The one-dimensional soft-Coulomb model of [H–He–H]⁺

Three electrons on a continuous line repel by w(r) = 1/√(r² + 1), in atomic units. Fixed nuclei of charges 1, 2 and 1 at x = −3.5, 0.5 and 3.5 attract each with v(x) = −1/√((x + 3.5)² + 1) − 2/√((x − 0.5)² + 1) − 1/√((x − 3.5)² + 1). E is the lowest doublet, and E′ the second doublet. Nuclear repulsion is not included.

Bounds, including those on v, orbital energies and Onsager's cost, are rounded outwards (lower ones down, upper ones up). Gaps and the percentage recovered come from the printed numbers.

Cutting the line at ±12 with Neumann conditions can only lower E, and v ≥ −0.355 outside. With one, two or three electrons out there, their repulsion dropped and the rest bounded as below, the energy is at least −3.475 − 0.355 = −3.830, −2.080 − 2 × 0.355 = −2.790 or −3 × 0.355 = −1.065. So a lower bound for |x| < 12 holds on the whole line, up to −3.830.

At the nuclei, v(−3.5) = −1 − 2/√17 − 1/√50 = −1.626, v(0.5) = −1/√17 − 2 − 1/√10 = −2.559 and v(3.5) = −1/√50 − 2/√10 − 1 = −1.774. Inside the cuts, orbitals 1 to 5 have energies of at least −2.080, −1.544, −1.353, −1.096, −0.808. Dropping w gives E ≥ −2 × 2.080 − 1.544 = −5.704.

Onsager: w is positive definite, so the three electrons with countercharges 0.6, 1.4 and 0.6 at −3.5, 0.5 and 3.5 have energy ≥ 0, self-terms included. In place of their repulsion, v becomes −0.4/√((x + 3.5)² + 1) − 0.6/√((x − 0.5)² + 1) − 0.4/√((x − 3.5)² + 1), at a cost of ½(3 + 0.6² + 1.4² + 0.6²)w(0) + 0.84w(3) + 0.84w(4) + 0.36w(7) ≤ 3.361. The new levels inside the cuts give E ≥ −2 × 0.630 − 0.454 − 3.361 = −5.075, recovering 45% of w's effect (about 1.39).

A preliminary trial state gives E ≤ −4.3. Bazley's inequality w ≥ P[P(w + c)⁻¹P]⁻¹P − c holds for any projection P and shift c > 0. If P keeps the orbital products with energy under the cutoff −4.3 + 3c, all others stay at or above −4.3, and a finite matrix gives the bound. Projected singly, the pairs in the orbitals (1,1,2), even or odd under exchange, would trade means for harmonic means:
pair | number | ⟨w⟩ | 1/⟨1/(w + 0.1)⟩ − 0.1
(1,1) even | 1 | 0.734 | 0.668
(1,2) odd | 1.5 | 0.491 − 0.080 ≈ 0.411 | 0.368
(1,2) even | 0.5 | 0.491 + 0.080 ≈ 0.571 | 0.480
First order is about −5.704 + 0.734 + 1.5 × 0.411 + 0.5 × 0.571 ≈ −4.068. The cutoff −4 keeps 35 doublets and gives −4.322. The best trial state's main configurations in the first eight orbitals have these uncertified weights.
orbitals | energy | in that matrix's lowest state | in the best trial state
(1,1,2) | −2 × 2.080 − 1.544 = −5.704 | 0.3680 | 0.3584
(1,1,3) | −2 × 2.080 − 1.353 = −5.513 | 0.3243 | 0.3124
(1,1,4) | −2 × 2.080 − 1.096 = −5.256 | 0.1543 | 0.1530
(1,2,3) | −2.080 − 1.544 − 1.353 = −4.977 | 0.1172 | 0.1323
(1,3,4) | −2.080 − 1.353 − 1.096 = −4.529 | 0.0112 | 0.0146
(1,1,5) | −2 × 2.080 − 0.808 = −4.968 | 0.0053 | 0.0051
(1,3,3) | −2.080 − 2 × 1.353 = −4.786 | 0.0043 | 0.0049
all others | – | 0.0154 | 0.0193

Rayleigh–Ritz with walls at ±12 gives upper bounds, and gaps are relative to w's effect, 1.39.
c | cutoff | Neumann states | lower | upper | gap | time
0.1 | −4 | 35 | −4.322 | −4.304 | 1.3% | 50 ms
0.3 | −3.4 | 86 | −4.3142 | −4.3085 | 0.41% | 60 ms
0.7 | −2.2 | 340 | −4.3113 | −4.3099 | 0.10% | 0.13 s
1.5 | 0.2 | 1529 | −4.31046 | −4.31025 | 0.015% | 1.8 s
So −4.31046 ≤ E ≤ −4.31025. The trial state has ⟨Σw⟩ ≈ 1.12 and largest natural occupations 1.936, 0.996, 0.058, 0.008, with 0.87555, 1.58668 and 0.53777 electrons nearest to x = −3.5, 0.5 and 3.5.

The same method encloses the other state.
state | bound without w (inside the cuts) | main orbitals and weight | lower | upper | minus E
second doublet | −5.513 | (1,1,3), 40% | −4.19890 | −4.19811 | [0.11135, 0.11235]

Moving the three nuclei gives:
spacings | nuclear repulsion | that plus E | E′ − E
3, 2 | 2w(2) + 2w(3) + w(5) = 1.7230 | [−3.11372, −3.11287] | [0.22617, 0.22812]
3.5, 2.5 | 2w(2.5) + 2w(3.5) + w(6) = 1.4566 | [−3.09075, −3.09005] | [0.16077, 0.16234]
4, 3 | 2w(3) + 2w(4) + w(7) = 1.258948 | [−3.05152, −3.05130] | [0.11135, 0.11235]
4.5, 3.5 | 2w(3.5) + 2w(4.5) + w(8) = 1.1073 | [−3.0142, −3.0128] | [0.0750, 0.0783]
5.5, 4.5 | 2w(4.5) + 2w(5.5) + w(10) = 0.8911 | [−2.9584, −2.9567] | [0.0316, 0.0354]
The total rises at each step outwards.